Building Bazley's bound for ¹Σ⁺, ³Σ⁺ and ³Π in OH⁷⁺ at R = 0.6 bohr

Two electrons move in the continuum around fixed nuclei: O and H are a distance R apart, where R = 0.6. In atomic units Ĥ = h₁ + h₂ + 1/r₁₂, with h = −∇²/2 − 8/r_O − 1/r_H. Energies omit the nuclear repulsion, 8/0.6 ≈ 13.333. The point group is C∞v, of whose rotations about the z axis only multiples of 45° are used to sort the states. In each of the sectors ¹Σ⁺ (totally symmetric), ³Σ⁺ and ³Π (transforming like x), the levels are E₀ ≤ E₁ ≤ …, with each multiplet counted once. Which configurations carry the lower bound on E₀?

Bounds are rounded outwards (lower ones down, upper ones up). Gaps and percentages come from the printed numbers.

The states of h below −3.6 are counted by the eigenvalues above 1 of its Birman–Schwinger kernel. Expanding that in 1300 Sturmians, with a bound on the rest, shows that eigenvalue number 15 is at most 0.859, so there are only 14: 6×σ + 3×π + δ. Gaussian orbitals |i⟩ approximate those, and 5×σ + 3×π + δ more, marked °, allow for correlation. Bounds on their residuals prove h ≥ Σ eᵢ|i⟩⟨i| − 3.6(1 − P), where P projects on all 27. These are the main ones used below, with their radius about the centre of charge, their mean inverse distance from each kind of centre (which shows where they sit) and their e:

orbital | √⟨r²⟩ | ⟨1/r_O⟩ | ⟨1/r_H⟩ | e
1σ | 0.226 | 8.00 | 1.68 | −33.672
2σ | 0.644 | 2.10 | 2.56 | −10.353
1π | 0.659 | 2.06 | 1.36 | −9.329
3σ | 0.783 | 2.05 | 1.00 | −8.985
4σ | 1.2 | 1.08 | 1.28 | −4.715
5σ | 1.5 | 0.96 | 1.04 | −4.532
2π | 1.3 | 1.00 | 1.03 | −4.527
3π | 1.6 | 0.94 | 0.73 | −4.262
6σ | 1.7 | 0.93 | 0.59 | −4.134
7σ° | 1.2 | 1.60 | 1.72 | −1.322
4π° | 1.2 | 1.62 | 1.05 | −1.275
8σ° | 1.2 | 1.93 | 1.21 | −0.860
2δ° | 0.70 | 2.47 | 1.38 | 0.750
10σ° | 0.42 | 5.56 | 2.37 | 14.739
6π° | 0.39 | 5.86 | 1.60 | 18.444
11σ° | 0.35 | 13.16 | 1.61 | 27.437

Without repulsion a configuration has its bare energy, the sum of its e. A state with an electron outside P is only known to lie above −33.672 − 3.6 = −37.272, a ceiling on every bound from these orbitals. Bazley's projection restores part of the repulsion: by Cauchy–Schwarz, 1/r₁₂ is at least the operator that is (Q r₁₂ Q)⁻¹ on a set Q of configurations and 0 elsewhere, so that replacement lowers every level. A bound is set either by an eigenvalue of the matrix inside Q or by something left outside. Q starts from the lowest configuration. Each later step adds the lowest one outside if that holds the bound down, and otherwise the one that gains most at that step. The first few give a certificate: with their bare energies D on a diagonal and a rounded matrix M ≥ Q r₁₂ Q, completing squares in D + M⁻¹ − x leaves as many negative ones as there are eigenvalues below x. That is done with the exact M⁻¹ and shown rounded, without terms under 0.0005, and rounding M and x can leave it a little below the table's row for the same configurations. The conclusions use each table's last row, and not these short certificates.

¹Σ⁺ has 11·12/2 (σ⊗σ) + 6·7/2 (π⊗π) + 2·3/2 (δ⊗δ) = 90 configurations. From above, 128 correlated Gaussians give −62.4999, which leaves 4.8441 to recover from bare (1σ)².

added to Q | its bare energy | bound set by | E₀ ≥ | recovered
(1σ)² | −33.672 − 33.672 = −67.344 | Q's matrix | −63.688 | 75.5%
1σ 11σ° | −33.672 + 27.437 = −6.235 | Q's matrix | −63.597 | 77.4%
1σ 3σ | −33.672 − 8.985 = −42.657 | Q's matrix | −63.492 | 79.5%
1σ 8σ° | −33.672 − 0.860 = −34.532 | Q's matrix | −63.408 | 81.3%
1σ 6σ | −33.672 − 4.134 = −37.806 | Q's matrix | −63.318 | 83.1%
1σ 2σ | −33.672 − 10.353 = −44.025 | Q's matrix | −63.263 | 84.2%
1σ 5σ | −33.672 − 4.532 = −38.204 | Q's matrix | −63.226 | 85.0%
all 90 |  | Q's matrix | −62.839 | 93.0%

For the first three, with x = −63.515:

rows of M | rows of M⁻¹, to four decimals | diagonal of D + M⁻¹ − x
0.275  −0.046  −0.067 | 3.8443  0.6500  0.4072 | 0.0153
−0.046  0.304  −0.051 | 0.6500  3.4393  0.3067 | 60.7193
−0.067  −0.051  0.714 | 0.4072  0.3067  1.4607 | 22.3187

The quadratic form is about 60.719(v₂ + 0.011v₁ + 0.005v₃)² + 22.317(v₃ + 0.018v₁)² + 0.0010v₁². Outside Q nothing is below 1σ 2σ at −44.025, so E₀ ≥ −63.515, against the table's −63.492.

³Σ⁺ has 11·10/2 (σ⊗σ) + 6·5/2 (π⊗π) + 2·1/2 (δ⊗δ) = 71 configurations. From above, 256 correlated Gaussians give −42.3111, which leaves 1.7139 to recover from bare 1σ 2σ.

added to Q | its bare energy | bound set by | E₀ ≥ | recovered
1σ 2σ | −33.672 − 10.353 = −44.025 | 1σ 3σ | −42.657 | 79.8%
1σ 3σ | −33.672 − 8.985 = −42.657 | Q's matrix | −42.535 | 86.9%
1σ 5σ | −33.672 − 4.532 = −38.204 | Q's matrix | −42.500 | 89.0%
1σ 7σ° | −33.672 − 1.322 = −34.994 | Q's matrix | −42.455 | 91.6%
1σ 4σ | −33.672 − 4.715 = −38.387 | Q's matrix | −42.433 | 92.9%
1σ 10σ° | −33.672 + 14.739 = −18.933 | Q's matrix | −42.415 | 93.9%
1σ 8σ° | −33.672 − 0.860 = −34.532 | Q's matrix | −42.405 | 94.5%
all 71 |  | Q's matrix | −42.329 | 99.0%

For the first three, with x = −42.501:

rows of M | rows of M⁻¹, to four decimals | diagonal of D + M⁻¹ − x
0.671  −0.046  −0.160 | 1.5368  0.0872  0.1700 | 0.0128
−0.046  0.733  0.040 | 0.0872  1.3713  −0.0287 | 1.2153
−0.160  0.040  1.426 | 0.1700  −0.0287  0.7211 | 5.0181

The quadratic form is about 5.018(v₃ + 0.034v₁ − 0.006v₂)² + 1.215(v₂ + 0.073v₁)² + 0.0007v₁². Outside Q nothing is below 1σ 4σ at −38.387, so E₀ ≥ −42.501, against the table's −42.500.

³Π has 11·6 (σ⊗π) + 6·2 (π⊗δ) = 78 configurations. From above, 128 correlated Gaussians give −41.2146, which leaves 1.7864 to recover from bare 1σ 1π.

added to Q | its bare energy | bound set by | E₀ ≥ | recovered
1σ 1π | −33.672 − 9.329 = −43.001 | Q's matrix | −41.468 | 85.8%
1σ 3π | −33.672 − 4.262 = −37.934 | Q's matrix | −41.421 | 88.4%
1σ 4π° | −33.672 − 1.275 = −34.947 | Q's matrix | −41.355 | 92.1%
1σ 6π° | −33.672 + 18.444 = −15.228 | Q's matrix | −41.337 | 93.1%
1σ 2π | −33.672 − 4.527 = −38.199 | Q's matrix | −41.322 | 94.0%
1π 3σ | −9.329 − 8.985 = −18.314 | Q's matrix | −41.313 | 94.5%
2δ° 6π° | 0.750 + 18.444 = 19.194 | Q's matrix | −41.309 | 94.7%
all 78 |  | Q's matrix | −41.233 | 99.0%

For the first three, with x = −41.358:

rows of M | rows of M⁻¹, to four decimals | diagonal of D + M⁻¹ − x
0.653  −0.183  −0.125 | 1.6760  0.3005  0.3153 | 0.0330
−0.183  1.455  −0.414 | 0.3005  0.8272  0.3588 | 4.2512
−0.125  −0.414  1.059 | 0.3153  0.3588  1.1218 | 7.5328

The quadratic form is about 7.533(v₃ + 0.042v₁ + 0.048v₂)² + 4.234(v₂ + 0.067v₁)² + 0.0005v₁². Outside Q nothing is below 1σ 2π at −38.199, so E₀ ≥ −41.358, against the table's −41.355.

Taking out of the full Q every configuration with an orbital of one symmetry lowers the bounds by:

orbitals | ¹Σ⁺ | ³Σ⁺ | ³Π
σ | 4.505 (to bare (1σ)²) | 1.696 (to bare 1σ 2σ) | 1.768 (to bare 1σ 1π)
π | 0.159 | 0.020 | 1.768 (to bare 1σ 1π)
δ | 0.002 | under 0.001 | 0.020

The full bounds took 9.4 s. In the vector that attains each (uncertified), the slack comes from the projected repulsion and from replacing h by e. Those two parts reach from the unrounded bound up to that vector's own true energy, and so need not add up to the gap to the Gaussians' upper bound. That gap is also given relative to the ionization energy (the ion's ground energy, from a separate trial function, less this level's upper bound: −33.671 + 62.499 = 28.828 for ¹Σ⁺, −33.671 + 42.311 = 8.640 for ³Σ⁺, −33.671 + 41.214 = 7.543 for ³Π).

sector | leading weights | true − projected repulsion | ⟨h₁ + h₂⟩ − bare | gap
¹Σ⁺ | (1σ)² 0.997, 1σ 3σ 0.00098, 1σ 2σ 0.00056 | 4.7540 − 4.4086 = 0.3454 | 0.0091 | 0.3391 (1.2%)
³Σ⁺ | 1σ 2σ 0.984, 1σ 3σ 0.0095, 1σ 5σ 0.0031 | 1.6501 − 1.6359 = 0.0142 | 0.0087 | 0.0179 (0.21%)
³Π | 1σ 1π 0.989, 1σ 3π 0.0064, 1σ 4π° 0.0025 | 1.7168 − 1.7020 = 0.0148 | 0.0098 | 0.0184 (0.24%)